An expectation value from energy bounds for a well between two plateaus

(a) A particle on the line has H = −d²/dx² + V with V = tanh³x + 60 tanh²x + 9 tanh x (ħ²/2m = 1). E₀ is its lowest energy. Enclose ⟨tanh x⟩₀, the average in the eigenstate of energy E₀.
(b) As in (a), with V = 2 tanh³x + 60 tanh²x + 9 tanh x.
(c) As in (a), with V = 4 tanh³x + 60 tanh²x + 9 tanh x.

Bounds are rounded outwards (lower ones down, upper ones up). Gaps and percentages come from the rounded numbers as printed.

(a) Put t = tanh x ∈ (−1, 1), so that t′ = 1 − t² and V = t³ + 60t² + 9t, which tends to 50 on the left and 70 on the right.

If H + λO ≥ e, then E₀ + λ⟨O⟩₀ ≥ e. With an upper bound on E₀, each sign of λ bounds ⟨O⟩₀ from one side. Here O = t. Take ψ = (1 − t/6)φ with φ = e^(−x/2) (sech x)^(43/6), so that ψ′/φ = 49t²/36 − 85t/12 − 2/3. Averaging over the normalized φ², (n + 43/3)⟨tⁿ⁺¹⟩ = n⟨tⁿ⁻¹⟩ − ⟨tⁿ⟩, so ⟨t⟩ = −3/43, ⟨t²⟩ = 3/43, ⟨t³⟩ = −27/2107, ⟨t⁴⟩ = 27/2107 and ⟨t⁵⟩ = −81/23177. Then
  norm = ⟨t²/36 − t/3 + 1⟩ = 1/516 + 1/43 + 1 = 529/516
  kinetic = ⟨2401t⁴/1296 − 4165t³/216 + 20891t²/432 + 85t/9 + 4/9⟩ = 49/2064 + 85/344 + 20891/6192 − 85/129 + 4/9 = 295/86
  potential = ⟨t⁵/36 + 4t⁴/3 − 75t³/4 + 57t² + 9t⟩ = −9/92708 + 36/2107 + 2025/8428 + 171/43 − 27/43 = 167157/46354
and E₀ ≤ (295/86 + 167157/46354)/(529/516) < 6.864. That decimal is used below.

For real W(x), integrating ‖ψ′ + Wψ‖² by parts gives H = A†A + U, with A = d/dx + W and U = V + W′ − W². As A†A ≥ 0, H ≥ inf U, and a number lies under U if the difference can be written with no negative term.

With λ = 2, V becomes t³ + 60t² + 11t. For W = 36t/5 + 23/30,
  W′ = 36/5 − 36t²/5 and W² = 1296t²/25 + 276t/25 + 529/900
  U = t³ + 24t²/25 − t/25 + 5951/900
  U − 661/100 = t³ + 24t²/25 − t/25 + 1/450 = (t − 1/50)²(t + 1) + (41/22500 − t/2500) ≥ 0
so H + 2O ≥ 661/100 = 6.61. Hence ⟨O⟩₀ ≥ (661/100 − 6.864)/2 = −127/1000 = −0.127.

With λ = −2, V becomes t³ + 60t² + 7t. For W = 36t/5 + 49/100,
  W′ = 36/5 − 36t²/5 and W² = 1296t²/25 + 882t/125 + 2401/10000
  U = t³ + 24t²/25 − 7t/125 + 69599/10000
  U − 139/20 = t³ + 24t²/25 − 7t/125 + 99/10000 = (t − 1/40)²(t + 101/100) + (1483/160000 − 49t/8000) ≥ 0
so H − 2O ≥ 139/20 = 6.95. Hence ⟨O⟩₀ ≤ (139/20 − 6.864)/(−2) = −43/1000 = −0.043.

So −0.127 ≤ ⟨tanh x⟩₀ ≤ −0.043, a gap of 33% of the observable's standard deviation (0.253). Numerically (uncertified) ⟨tanh x⟩₀ ≈ −0.0872. On the same scale the lower bound misses it by 16%, and the upper by 17%.

(b) Put t = tanh x ∈ (−1, 1), so that t′ = 1 − t² and V = 2t³ + 60t² + 9t, which tends to 49 on the left and 71 on the right.

Take ψ = (1 − t/6)φ with φ = e^(−x/2) (sech x)^(43/6), so that ψ′/φ = 49t²/36 − 85t/12 − 2/3. Averaging over the normalized φ², (n + 43/3)⟨tⁿ⁺¹⟩ = n⟨tⁿ⁻¹⟩ − ⟨tⁿ⟩, so ⟨t⟩ = −3/43, ⟨t²⟩ = 3/43, ⟨t³⟩ = −27/2107, ⟨t⁴⟩ = 27/2107 and ⟨t⁵⟩ = −81/23177. Then
  norm = ⟨t²/36 − t/3 + 1⟩ = 1/516 + 1/43 + 1 = 529/516
  kinetic = ⟨2401t⁴/1296 − 4165t³/216 + 20891t²/432 + 85t/9 + 4/9⟩ = 49/2064 + 85/344 + 20891/6192 − 85/129 + 4/9 = 295/86
  potential = ⟨t⁵/18 + t⁴ − 71t³/4 + 57t² + 9t⟩ = −9/46354 + 27/2107 + 1917/8428 + 171/43 − 27/43 = 332721/92708
and E₀ ≤ (295/86 + 332721/92708)/(529/516) < 6.847. That decimal is used below.

With λ = 2, V becomes 2t³ + 60t² + 11t. For W = 57t/8 + 31/40,
  W′ = 57/8 − 57t²/8 and W² = 3249t²/64 + 1767t/160 + 961/1600
  U = 2t³ + 135t²/64 − 7t/160 + 10439/1600
  U − 163/25 = 2t³ + 135t²/64 − 7t/160 + 7/1600 = (7/64)(t − 1/5)² + 2t²(t + 1) ≥ 0
so H + 2O ≥ 163/25 = 6.52. Hence ⟨O⟩₀ ≥ (163/25 − 6.847)/2 = −327/2000 > −0.164.

With λ = −2, V becomes 2t³ + 60t² + 7t. For W = 57t/8 + 1/2,
  W′ = 57/8 − 57t²/8 and W² = 3249t²/64 + 57t/8 + 1/4
  U = 2t³ + 135t²/64 − t/8 + 55/8
  U − 343/50 = 2t³ + 135t²/64 − t/8 + 3/200 = (t − 1/30)²(2t + 67/30) + (3/320)(t + 52/45)² ≥ 0
so H − 2O ≥ 343/50 = 6.86. Hence ⟨O⟩₀ ≤ (343/50 − 6.847)/(−2) = −13/2000 < −0.006.

So −0.164 ≤ ⟨tanh x⟩₀ ≤ −0.006, a gap of 62% of the observable's standard deviation (0.253). Numerically (uncertified) ⟨tanh x⟩₀ ≈ −0.0891. On the same scale the lower bound misses it by 30%, and the upper by 33%.

(c) Put t = tanh x ∈ (−1, 1), so that t′ = 1 − t² and V = 4t³ + 60t² + 9t, which tends to 47 on the left and 73 on the right.

Take ψ = (1 + 3t/8)φ with φ = e^(−x) sech⁷x, so that ψ′/φ = −3t² − 59t/8 − 5/8. Averaging over the normalized φ², (n + 14)⟨tⁿ⁺¹⟩ = n⟨tⁿ⁻¹⟩ − 2⟨tⁿ⟩, so ⟨t⟩ = −1/7, ⟨t²⟩ = 3/35, ⟨t³⟩ = −1/35, ⟨t⁴⟩ = 11/595 and ⟨t⁵⟩ = −1/119. Then
  norm = ⟨9t²/64 + 3t/4 + 1⟩ = 27/2240 − 3/28 + 1 = 2027/2240
  kinetic = ⟨9t⁴ + 177t³/4 + 3721t²/64 + 295t/32 + 25/64⟩ = 99/595 − 177/140 + 11163/2240 − 295/224 + 25/64 = 7043/2380
  potential = ⟨9t⁵/16 + 183t⁴/16 + 3217t³/64 + 267t²/4 + 9t⟩ = −9/1904 + 2013/9520 − 3217/2240 + 801/140 − 9/7 = 24419/7616
and E₀ ≤ (7043/2380 + 24419/7616)/(2027/2240) < 6.814. That decimal is used below.

With λ = 2, V becomes 4t³ + 60t² + 11t. For W = 7t + 4/5,
  W′ = 7 − 7t² and W² = 49t² + 56t/5 + 16/25
  U = 4t³ + 4t² − t/5 + 159/25
  U − 317/50 = 4t³ + 4t² − t/5 + 1/50 = (t − 1/40)²(4t + 21/5) + (3t/400 + 139/8000) ≥ 0
so H + 2O ≥ 317/50 = 6.34. Hence ⟨O⟩₀ ≥ (317/50 − 6.814)/2 = −237/1000 = −0.237.

With λ = −2, V becomes 4t³ + 60t² + 7t. For W = 7t + 1/2,
  W′ = 7 − 7t² and W² = 49t² + 7t + 1/4
  U = 4t³ + 4t² + 27/4
  U − 27/4 = 4t³ + 4t² = 4t²(t + 1) ≥ 0
so H − 2O ≥ 27/4 = 6.75. Hence ⟨O⟩₀ ≤ (27/4 − 6.814)/(−2) = 4/125 = 0.032.

So −0.237 ≤ ⟨tanh x⟩₀ ≤ 0.032, a gap of 106% of the observable's standard deviation (0.254). Numerically (uncertified) ⟨tanh x⟩₀ ≈ −0.0929. On the same scale the lower bound misses it by 57%, and the upper by 49%.